Closed walks for free fermions on the infinite square lattice of coupled ladders

Each site has one fermion mode, and the number of particles is free. Letters name the sites of a cell, subscripts give the cell's coordinates, and H is the sum of h over all translations. Enclose the ground-state energy per cell, e₀, for
  (a) h = (−a₀₀†b₀₀ − 2b₀₀†a₁₀ + a₀₀†a₀₁ + b₀₀†b₀₁ + h.c.)
  (b) h = (−a₀₀†b₀₀ − b₀₀†a₁₀ − a₀₀†a₀₁ − b₀₀†b₀₁ + h.c.)
  (c) h = (−2a₀₀†b₀₀ − 2b₀₀†a₁₀ + a₀₀†a₀₁ + b₀₀†b₀₁ + h.c.)

Bounds, including intermediate ones, are rounded outwards (lower ones down, upper ones up). Percentages come from the rounded numbers as printed.

(a) Let T be the one-particle matrix, with traces per cell. Filling its negative levels gives e₀ = (tr T − S)/2, with S = tr |T|. S is bounded through the traces of powers of T, which are sums over closed walks. Here tr T = 0. Applied to each site's unit vector, T, T² and T³ give the nonzero amplitudes (with × marking repeats)
  site a (and b, in another order): {−2, −1, 1 ×2}, {−4 ×2, −2 ×2, 1 ×2, 2 ×2, 7}, {−24, −15, −6 ×2, −4, −3 ×2, −2, 1 ×2, 6 ×4, 18 ×2}
Their squared norms add up to tr T² = 2·7 = 14, tr T⁴ = 2·99 = 198 and tr T⁶ = 2·1705 = 3410. By Hölder's inequality, √((tr T²)³/tr T⁴) ≤ S ≤ √(n tr T²) for n sites. That is √(14³/198) ≤ S ≤ √(2·14), or 3.7227 ≤ S ≤ 5.2916.

By the rows' sums of absolute values, every level has a size x between 0 and 5. Sum over the levels a polynomial that is nonnegative there, and whose only odd power is x:
  (x − 2)²(5 − x)(x + 9) = −x⁴ + 57x² − 196x + 180, so S ≤ (−198 + 57·14 + 180·2)/196 = 240/49 ≤ 4.8980
  (x² − 6x + 7)²(x² + 12x + 43) = x⁶ − 51x⁴ + 1191x² − 3024x + 2107, so S ≤ (3410 − 51·198 + 1191·14 + 2107·2)/3024 = 1775/378 ≤ 4.6958
  x(x − 3)²(5 − x)(11x² + 121x + 384) = −11x⁶ + 518x⁴ − 9531x² + 17280x, so S ≥ (11·3410 − 518·198 + 9531·14)/17280 = 3419/864 ≥ 3.9571
Finally, e₀ = −S/2.

Hence −2.3479 ≤ e₀ ≤ −1.9785, a gap of 19% of the upper bound's depth below the spectrum's mean (at 0). A grid of wavevectors gives −2.221 (uncertified).

(b) Here tr T = 0. Applied to each site's unit vector, T, T² and T³ give the nonzero amplitudes
  site a (and b): {−1 ×4}, {1 ×4, 2 ×4, 4}, {−9 ×4, −3 ×8, −1 ×4}
So tr T² = 2·4 = 8, tr T⁴ = 2·36 = 72 and tr T⁶ = 2·400 = 800. By Hölder's inequality, √(8³/72) ≤ S ≤ √(2·8), or 2.6666 ≤ S ≤ 4.

Now x ≤ 4:
  (2x − 3)²(4 − x)(x + 7) = −4x⁴ + 139x² − 363x + 252, so S ≤ (−4·72 + 139·8 + 252·2)/363 = 1328/363 ≤ 3.6585
  (2x² − 9x + 8)²(4x² + 36x + 97) = 16x⁶ − 456x⁴ + 6033x² − 11664x + 6208, so S ≤ (16·800 − 456·72 + 6033·8 + 6208·2)/11664 = 5081/1458 ≤ 3.4850
  x(2x − 5)²(4 − x)(36x² + 324x + 845) = −144x⁶ + 4504x⁴ − 56325x² + 84500x, so S ≥ (144·800 − 4504·72 + 56325·8)/84500 ≥ 2.8581
Finally, e₀ = −S/2.

Hence −1.7425 ≤ e₀ ≤ −1.4290, a gap of 22% of the upper bound's depth below the spectrum's mean (at 0). A grid of wavevectors gives −1.621.

(c) Here tr T = 0. Applied to each site's unit vector, T, T² and T³ give the nonzero amplitudes
  site a (and b): {−2 ×2, 1 ×2}, {−4 ×4, 1 ×2, 4 ×2, 10}, {−36 ×2, −8 ×2, −6 ×4, 1 ×2, 12 ×4, 27 ×2}
So tr T² = 2·10 = 20, tr T⁴ = 2·198 = 396 and tr T⁶ = 2·4900 = 9800. By Hölder's inequality, √(20³/396) ≤ S ≤ √(2·20), or 4.4946 ≤ S ≤ 6.3246.

Now x ≤ 6:
  (2x − 5)²(6 − x)(x + 11) = −4x⁴ + 339x² − 1445x + 1650, so S ≤ (−4·396 + 339·20 + 1650·2)/1445 = 8496/1445 ≤ 5.8796
  (x² − 7x + 10)²(x² + 14x + 59) = x⁶ − 68x⁴ + 2211x² − 6860x + 5900, so S ≤ (9800 − 68·396 + 2211·20 + 5900·2)/6860 = 1389/245 ≤ 5.6694
  x(x − 4)²(6 − x)(7x² + 98x + 400) = −7x⁶ + 524x⁴ − 16192x² + 38400x, so S ≥ (7·9800 − 524·396 + 16192·20)/38400 ≥ 4.8160
Finally, e₀ = −S/2.

Hence −2.8347 ≤ e₀ ≤ −2.4080, a gap of 18% of the upper bound's depth below the spectrum's mean (at 0). A grid of wavevectors gives −2.708.